Positive kernels for the spin-½ chain with Ising couplings 2/(r(r + 1)), short-range XX bonds and short-range Ising bonds

Each site n ∈ ℤ has a spin Sₙ of length ½ (ħ = 1), and

H = Σₙ Σᵣ J(r) SᶻₙSᶻₙ₊ᵣ + Σₙ [0.25 (SˣₙSˣₙ₊₁ + SʸₙSʸₙ₊₁) + 0.5 SᶻₙSᶻₙ₊₁],

with J(r) = 2/(r(r + 1)) for every r ≥ 1. Bound the ground-state energy per site, e, with no cut-off on the range.

Bounds are rounded outwards (lower ones down, upper ones up), and each term of a lower bound, such as the self-energy, is rounded down. Gaps and percentages come from the printed numbers.

For a block of ℓ adjacent spins with total spin T, let Q(ℓ) = (Tᶻ)² ≥ 0. Summed over positions, it holds each pair at distance r < ℓ with weight 2(ℓ − r), and each (Sᶻₙ)² with weight ℓ. Since J = 1, 1/3, 1/6, 1/10, 1/15, 1/21, … is convex, the numbers a(ℓ) = [J(ℓ − 1) − 2J(ℓ) + J(ℓ + 1)]/2 are positive: a(4) = 1/60, a(5) = 1/140, a(6) = 1/280, a(7) = 1/504, …. Per site, the sum of a(ℓ)Q(ℓ) over ℓ ≥ 4 is ½G(0) (Sᶻₙ)² + Σᵣ G(r) SᶻₙSᶻₙ₊ᵣ, where G equals J for r ≥ 3 and continues inwards along a straight line, G(2) = 7/30, G(1) = 3/10 and G(0) = 11/30. G is called a positive kernel because this operator is nonnegative. Odd blocks have half-integer spin and Q ≥ 1/4, so it is even at least (1/4)[a(5) + a(7) + …] ≥ 0.0026.

Taking that operator out of H leaves J − G = 7/10 at r = 1 and 1/10 at r = 2, the short-range terms, and the self-energy −(11/60) (Sᶻₙ)² = −11/240. Apart from that constant, this is the sum of the translates of

K = (3/5) (Sᶻ₁Sᶻ₂ + Sᶻ₂Sᶻ₃) + (1/10) Sᶻ₁Sᶻ₃ + (1/8) (Sˣ₁Sˣ₂ + Sʸ₁Sʸ₂ + Sˣ₂Sˣ₃ + Sʸ₂Sʸ₃),

and so at least K's lowest level per site. The sectors of K begin at −(12 + 5√6)/80 ≈ −0.3031 for total Sᶻ = ±½ (3 states) and 0.325 for ±3/2 (1). So e ≥ −0.3031 − 0.0459 + 0.0026 = −0.3464.

A matrix-product state of bond dimension 24, with blocks of over 49 spins bounded piecewise by Cauchy–Schwarz, gives e ≤ −0.33278. It has ⟨Q(4)⟩ = 0.03, ⟨Q(5)⟩ = 0.25, ⟨Q(6)⟩ = 0.03, ⟨Q(7)⟩ = 0.25 and ⟨Q(12)⟩ = 0.03. Its Σ a(ℓ)[⟨Q(ℓ)⟩ − min Q(ℓ)] over 4 ≤ ℓ ≤ 49 is 0.00064, which is 5% of the gap from −0.33278 down to −0.3464.

Using only blocks with ℓ ≥ 6 gives G(0), …, G(4) ≈ 0.1619, 0.1429, 0.1238, 0.1048, 0.0857, so J − G ≈ 0.8571, 0.2095, 0.0619, 0.0143. Sharing each remaining term unevenly among its copies on five spins gives

K = 0.1 Sᶻ₁Sᶻ₂ + 0.57855 Sᶻ₂Sᶻ₃ + 0.57855 Sᶻ₃Sᶻ₄ + 0.1 Sᶻ₄Sᶻ₅ + 0.05 Sᶻ₁Sᶻ₃ + 0.1095 Sᶻ₂Sᶻ₄ + 0.05 Sᶻ₃Sᶻ₅ + 0.03095 Sᶻ₁Sᶻ₄ + 0.03095 Sᶻ₂Sᶻ₅ + 0.0143 Sᶻ₁Sᶻ₅ + 0.05 (Sˣ₁Sˣ₂ + Sʸ₁Sʸ₂) + 0.075 (Sˣ₂Sˣ₃ + Sʸ₂Sʸ₃) + 0.075 (Sˣ₃Sˣ₄ + Sʸ₃Sʸ₄) + 0.05 (Sˣ₄Sˣ₅ + Sʸ₄Sʸ₅).

The sectors of K begin at −0.3170 for total Sᶻ = ±½, −0.230 for ±3/2 and 0.4107 for ±5/2. So e ≥ −0.3170 − 0.0203 (self-energy) + 0.0009 (odd blocks) − 0.0001 (rounding of the couplings) = −0.3365.

Below, couplings that fit in a cluster are bounded by minimizing over density matrices with equal left and right marginals. The longer ones are each set to their least value, −0.25 J(r), or absorbed in a kernel that equals J at those distances. It is the straight line, or an optimized one that may hold any squares of weighted sums of 25 adjacent spins and reweight the odd blocks. A gap is the distance to −0.33278 as a fraction of |e| ≈ 0.33278.

spins | ΣJ beyond the cluster | bond by bond | gap | straight line | gap | optimized | gap | its time
3 | 0.67 | −0.491 | 48% | −0.3463 | 4.1% | −0.3461 | 4.0% | 0.1 s
4 | 0.50 | −0.487 | 46% | −0.3463 | 4.1% | −0.3461 | 4.0% | 0.1 s
5 | 0.40 | −0.428 | 29% | −0.3360 | 0.97% | −0.3359 | 0.94% | 0.2 s
6 | 0.33 | −0.427 | 28% | −0.3360 | 0.97% | −0.3359 | 0.94% | 0.3 s
7 | 0.29 | −0.401 | 21% | −0.33374 | 0.29% | −0.33371 | 0.28% | 0.3 s
8 | 0.25 | −0.401 | 21% | −0.33374 | 0.29% | −0.33371 | 0.28% | 2 s

Altogether −0.33371 ≤ e ≤ −0.33278. The lower bound comes from the table's optimized entry for seven spins, by a separate certificate that is not printed. On eight spins the optimized kernel leaves a gap of 0.00093, 73 times smaller than the 0.06822 from bounding far bonds one by one. The kernels there, and the uncertified means of SᶻₙSᶻₙ₊ᵣ, are:

r | J | straight-line G | optimized G | mean with the optimized G | in the trial state
0 | – | 0.072 | 0.072 | – | –
1 | 1.0 | 0.067 | 0.068 | −0.234 | −0.236
2 | 0.33 | 0.061 | 0.065 | 0.219 | 0.223
3 | 0.17 | 0.056 | 0.059 | −0.218 | −0.223
4 | 0.10 | 0.050 | 0.053 | 0.218 | 0.222
5 | 0.067 | 0.044 | 0.047 | −0.218 | −0.222
6 | 0.048 | 0.039 | 0.041 | 0.219 | 0.222
7 | 0.036 | 0.033 | 0.035 | −0.234 | −0.222